Two-electron density-matrix bounds for thioketene (H₂CCS), (10e, 10o)

The model geometry is planar C2v, with these bond lengths in Å: C1–C2 1.31; C2–S 1.56; C1–H1, C1–H2 1.09. Angles: C1–C2–S 180°, H1–C1–C2 121°. H is the Coulomb Hamiltonian of 10 electrons in the 10 natural orbitals of a ¹A₁ CASSCF/cc-pVDZ solution, with 10 inner orbitals (7 a₁, 2 b₁, 1 b₂) kept full. This finite model is defined by its integrals in double precision, and its lower bounds say nothing about the continuum.

Orbitals (C2v labels; main atomic weights):
1 (a₁): σ(C–H); H 1s 43%, C1 2s 29%
2 (b₂): σ(C–H); C1 2p 55%, H 1s 40%
3 (a₁): σ(C2–S); S 3p 51%, C2 2p 24%
4 (b₁): π(C1–C2); C1 2p 55%, C2 2p 43%
5 (b₂): in-plane π(C2–S); S 3p 62%, C2 2p 36%
6 (b₂): in-plane π*(C2–S); C2 2p 58%, S 3p 37%
7 (b₁): π*(C1–C2); C2 2p 48%, C1 2p 44%
8 (a₁): σ*(C2–S); S 3p 43%, C2 2s 25%
9 (a₁): σ*(C–H); H 1s 54%, C1 2s 29%
10 (b₂): σ*(C–H); H 1s 53%, C1 2p 40%

The determinant Φ with occupations |2222200000⟩ lies at −474.3775 hartree. E is H's lowest singlet eigenvalue, in millihartree (mEh) from there, and −E will be called the correlation energy. How closely does each positivity condition bound E, and what does it forbid?

Energy bounds are rounded outwards (lower ones down, upper ones up). The gaps and percentages that follow come from the printed numbers, and are rounded down where marked ≥.

⟨H⟩ is linear in the one- and two-electron density matrices (the moments), so its minimum under conditions that every state obeys is a lower bound, here certified in interval arithmetic. The minimizing moments are called the optimum. With annihilators a, occupations n = a†a and their total N, ⟨B†B⟩ ≥ 0 for any linear combination B of monomials aa (D), a†a† (Q) or a†a (G). For aaa (T1) or a†aa (T2), the three-electron terms cancel in ⟨B†B + BB†⟩ ≥ 0. The moments are spin-invariant, and obey the sum rules ⟨X(N − 10)⟩ = ⟨XS_z⟩ = 0 for X = 1 or a†a. So the 10 electrons form 15 singlet and 30 triplet pairs, as do the 10 holes. The 806 distinct moments fill blocks of these sizes.
operators | A₁ | A₂ | B₁ | B₂
D, Q, spin 0 | 23 | 8 | 8 | 16
D, Q, spin 1 | 13 | 8 | 8 | 16
G, spin 0 | 36 | 16 | 16 | 32
G, spin 1 | 36 | 16 | 16 | 32
T1, spin 1/2 | 100 | 64 | 66 | 100
T1, spin 3/2 | 32 | 32 | 24 | 32
T2, spin 1/2 | 304 | 192 | 200 | 304
T2, spin 3/2 | 132 | 96 | 90 | 132

H couples Φ by V = 137 mEh to a function with occupations |2220202000⟩ that lies Δ = 732 above it, so those two alone reach about Δ/2 − √(V² + Δ²/4) = −25. Full CI (5,068 ¹A₁ functions) gives a state Ψ with the leading weights |2222200000⟩ 0.904, |2220202000⟩ 0.025, |2222020000⟩ 0.024, |2212110100⟩ 0.011, |1122200011⟩ 0.0063, |2202200200⟩ 0.0037 and occupations 1.980, 1.977, 1.975, 1.935, 1.934, 0.070, 0.066, 0.023, 0.021, 0.018. Ψ proves E ≤ −121.958 and is numerically exact, so a lower bound's gap to that is its own slack. Among cheaper upper bounds, CISD (111 functions) gives −113.1, CISDT (555 functions) gives −113.9 and CISDTQ (1,745 functions) gives −121.67.

In the ladder, Pauli caps each spin orbital at one electron. An eigenvalue is the least value of a condition's mean square over B with coefficients of norm 1, and the last column has those below −10⁻⁵ of the next two conditions, at each optimum.
conditions | E ≥ | gap | gap over −E | seconds | eigenvalues
D | −7949 | 7827.042 | 6418% | 0.2 | Q −4.0, G −20
D+Pauli | −5338 | 5216.042 | 4277% | 0.2 | Q −1.0, G −7.2
DQ | −2386 | 2264.042 | 1856% | 0.3 | G −4.0, T1 −0.50
DG | −148.3 | 26.342 | 22% | 0.4 | Q −0.049, T1 −0.048
DQG | −141.31 | 19.352 | 16% | 0.4 | T1 −0.011, T2 −0.017
DQG+T1 | −127.96 | 6.002 | 4.9% | 1.1 | T2 −0.0038
DQG+T2 | −122.585 | 0.627 | 0.51% | 7.4 | T1 −0.00004
DQG+T1+T2 | −122.578 | 0.620 | 0.51% | 8.8 | –

D alone lets orbital 3 [σ(C2–S)] hold 4.97 electrons, and Pauli closes 33% of the D gap.

The D+Pauli optimum violates Q, for example on orbital 3 [σ(C2–S)]. For B = a†₃↑a†₃↓, B†B = (1−n₃↑)(1−n₃↓) = 1 − n₃↑ − n₃↓ + n₃↑n₃↓ has the mean 0.005 in Ψ, but −0.990 in that optimum. In all, Q closes 57% of the D+Pauli gap. Imposing this inequality alone gives E ≥ −4857, or 16% of the gain from Q.

The DQ optimum violates G, for example on orbitals 6 [in-plane π*(C2–S)], 8 [σ*(C2–S)] and 9, 10 [σ*(C–H)]. Take B₁ = a†₆↑a₉↑ and B₂ = a†₈↑a₁₀↑.
rounded mean of | Ψ | DQ
B₁†B₁ = (1−n₆↑)n₉↑ = n₉↑ − n₆↑n₉↑ | 0.010 | 0.111
B₂†B₂ = (1−n₈↑)n₁₀↑ = n₁₀↑ − n₈↑n₁₀↑ | 0.009 | 0.095
B₁†B₂ = a†₉↑a₆↑a†₈↑a₁₀↑ = −a†₈↑a†₉↑a₁₀↑a₆↑ | 0.000 | 0.819
In the last column the cross term's size exceeds the Cauchy–Schwarz limit √(0.111×0.095) = 0.103. For B = B₁ − B₂, ⟨B†B⟩ = 0.111 + 0.095 − 2×0.819 = −1.432, against 0.019 in Ψ. In all, G closes 99.1% of the DQ gap. Imposing this 2×2 block alone gains next to nothing. All of G on these 4 orbitals gives E ≥ −2379, or 0.3% of the gain from G.

The DG optimum violates Q, for example on orbitals 3 [σ(C2–S)], 4 [π(C1–C2)] and 7 [π*(C1–C2)]. Take B₁ = a†₇↑a†₇↓, B₂ = a†₄↑a†₄↓ and B₃ = a†₃↑a†₃↓.
rounded mean of | Ψ | DG
B₁†B₁ = (1−n₇↑)(1−n₇↓) = 1 − n₇↑ − n₇↓ + n₇↑n₇↓ | 0.962 | 0.958
B₂†B₂ = (1−n₄↑)(1−n₄↓) = 1 − n₄↑ − n₄↓ + n₄↑n₄↓ | 0.027 | 0.022
B₃†B₃ = (1−n₃↑)(1−n₃↓) = 1 − n₃↑ − n₃↓ + n₃↑n₃↓ | 0.005 | 0.007
B₁†B₂ = a₇↓a₇↑a†₄↑a†₄↓ = a†₄↑a†₄↓a₇↓a₇↑ | −0.161 | −0.162
B₁†B₃ = a₇↓a₇↑a†₃↑a†₃↓ = a†₃↑a†₃↓a₇↓a₇↑ | −0.014 | −0.068
B₂†B₃ = a₄↓a₄↑a†₃↑a†₃↓ = a†₃↑a†₃↓a₄↓a₄↑ | 0.003 | −0.007
For B = B₁ + 4B₂ + 3B₃, the last column gives ⟨B†B⟩ = 0.958 + 16×0.022 + 9×0.007 − 8×0.162 − 6×0.068 − 24×0.007 = −0.499, against 0.139 in Ψ. In all, Q closes 27% of the DG gap. Imposing this 3×3 block alone gives E ≥ −147.7, or 8.6% of the gain from Q. All of Q on these 3 orbitals gives E ≥ −147.7, or 8.6% of that gain.

The DQG optimum violates T1, for example on orbitals 3 [σ(C2–S)], 7 [π*(C1–C2)] and 8 [σ*(C2–S)]. For B = a₈↑a₇↓a₃↑ (braces are anticommutators), {B†, B} = n₃↑n₇↓n₈↑ + (1−n₃↑)(1−n₇↓)(1−n₈↑) = 1 − n₃↑ − n₇↓ − n₈↑ + n₃↑n₇↓ + n₃↑n₈↑ + n₇↓n₈↑ has the mean 0.002 in Ψ, but −0.003 in that optimum. In all, T1 closes 69% of the DQG gap. Imposing this inequality alone gives E ≥ −141.25, or 0.4% of the gain from T1. All of T1 on these 3 orbitals gives E ≥ −141.25, or 0.4% of that gain.

The DQG optimum violates T2, for example on orbitals 4 [π(C1–C2)], 5 [in-plane π(C2–S)], 6 [in-plane π*(C2–S)] and 7 [π*(C1–C2)]. Take B₁ = a†₆↓a₇↑a₅↑ and B₂ = a†₇↓a₇↑a₄↑.
rounded mean of | Ψ | DQG
{B₁†, B₁} = n₅↑(1−n₆↓)n₇↑ + (1−n₅↑)n₆↓(1−n₇↑) = n₆↓ − n₅↑n₆↓ + n₅↑n₇↑ − n₆↓n₇↑ | 0.055 | 0.050
{B₂†, B₂} = n₄↑n₇↑(1−n₇↓) + (1−n₄↑)(1−n₇↑)n₇↓ | 0.003 | 0.000
{B₁†, B₂} = −[n₇↑ + (1−n₇↑)]a†₅↑a†₇↓a₆↓a₄↑ = −a†₅↑a†₇↓a₆↓a₄↑ | −0.006 | −0.015
In the last column B₂ has a mean square of about zero, which by Cauchy–Schwarz leaves no room for such a cross term. For B = B₁ + 3B₂, ⟨B†B + BB†⟩ = 0.050 + 9×0.000 − 6×0.015 = −0.040, against 0.046 in Ψ. In all, T2 closes 97% of the DQG gap. Imposing this 2×2 block alone gives E ≥ −141.09, or 1.2% of the gain from T2. All of T2 on these 4 orbitals gives E ≥ −140.67, or 3.4% of that gain.

The DQG+T1 optimum violates T2, for example on orbitals 3 [σ(C2–S)], 4 [π(C1–C2)], 7 [π*(C1–C2)] and 8 [σ*(C2–S)]. Take B₁ = a†₄↓a₇↑a₃↑ and B₂ = a†₃↓a₈↑a₃↑.
rounded mean of | Ψ | DQG+T1
{B₁†, B₁} = n₃↑(1−n₄↓)n₇↑ + (1−n₃↑)n₄↓(1−n₇↑) = n₄↓ − n₃↑n₄↓ + n₃↑n₇↑ − n₄↓n₇↑ | 0.0387 | 0.0389
{B₂†, B₂} = n₃↑(1−n₃↓)n₈↑ + (1−n₃↑)n₃↓(1−n₈↑) | 0.0015 | 0.0009
{B₁†, B₂} = −[n₃↑ + (1−n₃↑)]a†₃↓a†₇↑a₈↑a₄↓ = −a†₃↓a†₇↑a₈↑a₄↓ | −0.0044 | −0.0069
In the last column the cross term's size exceeds the Cauchy–Schwarz limit √(0.0389×0.0009) = 0.0059. For B = B₁ + 5B₂, ⟨B†B + BB†⟩ = 0.0389 + 25×0.0009 − 10×0.0069 = −0.0076, against 0.0322 in Ψ. In all, T2 closes 90% of the DQG+T1 gap. Imposing this 2×2 block alone gains next to nothing. All of T2 on these 4 orbitals gives E ≥ −127.90, or 1.1% of the gain from T2.

The optima's moments, here and above, are uncertified. In this selection, n with no arrow counts both spins, and S is an orbital's spin.
rounded mean of | Ψ | DQG+T1+T2 | DQG+T1 | DQG | DQ
n₁ | 1.980 | 1.980 | 1.979 | 1.975 | 1.000
n₂ | 1.977 | 1.976 | 1.973 | 1.973 | 1.000
n₃ | 1.975 | 1.975 | 1.973 | 1.970 | 1.000
n₄ | 1.935 | 1.934 | 1.929 | 1.920 | 1.000
n₅ | 1.934 | 1.933 | 1.932 | 1.926 | 1.000
n₆ | 0.070 | 0.071 | 0.076 | 0.079 | 1.000
n₇ | 0.066 | 0.067 | 0.071 | 0.079 | 1.000
n₈ | 0.023 | 0.024 | 0.025 | 0.029 | 1.000
n₉ | 0.021 | 0.022 | 0.023 | 0.027 | 1.000
n₁₀ | 0.018 | 0.018 | 0.019 | 0.023 | 1.000
a†₇↑a†₇↓a₄↓a₄↑ | −0.161 | −0.161 | −0.161 | −0.161 | −0.032
a†₆↑a†₆↓a₅↓a₅↑ | −0.156 | −0.156 | −0.158 | −0.159 | 0.014
a†₈↑a†₈↓a₃↓a₃↑ | −0.064 | −0.065 | −0.065 | −0.068 | −0.004
S₃·S₈ | −0.008 | −0.008 | −0.009 | −0.009 | 0.003
S₅·S₆ | −0.008 | −0.008 | −0.008 | −0.007 | −0.004

So −122.578 ≤ E ≤ −121.958. CISD provably holds at least 113.1/141.31 ≥ 80.0% of the correlation energy by DQG, and 113.1/122.578 ≥ 92.2% by DQG+T1+T2.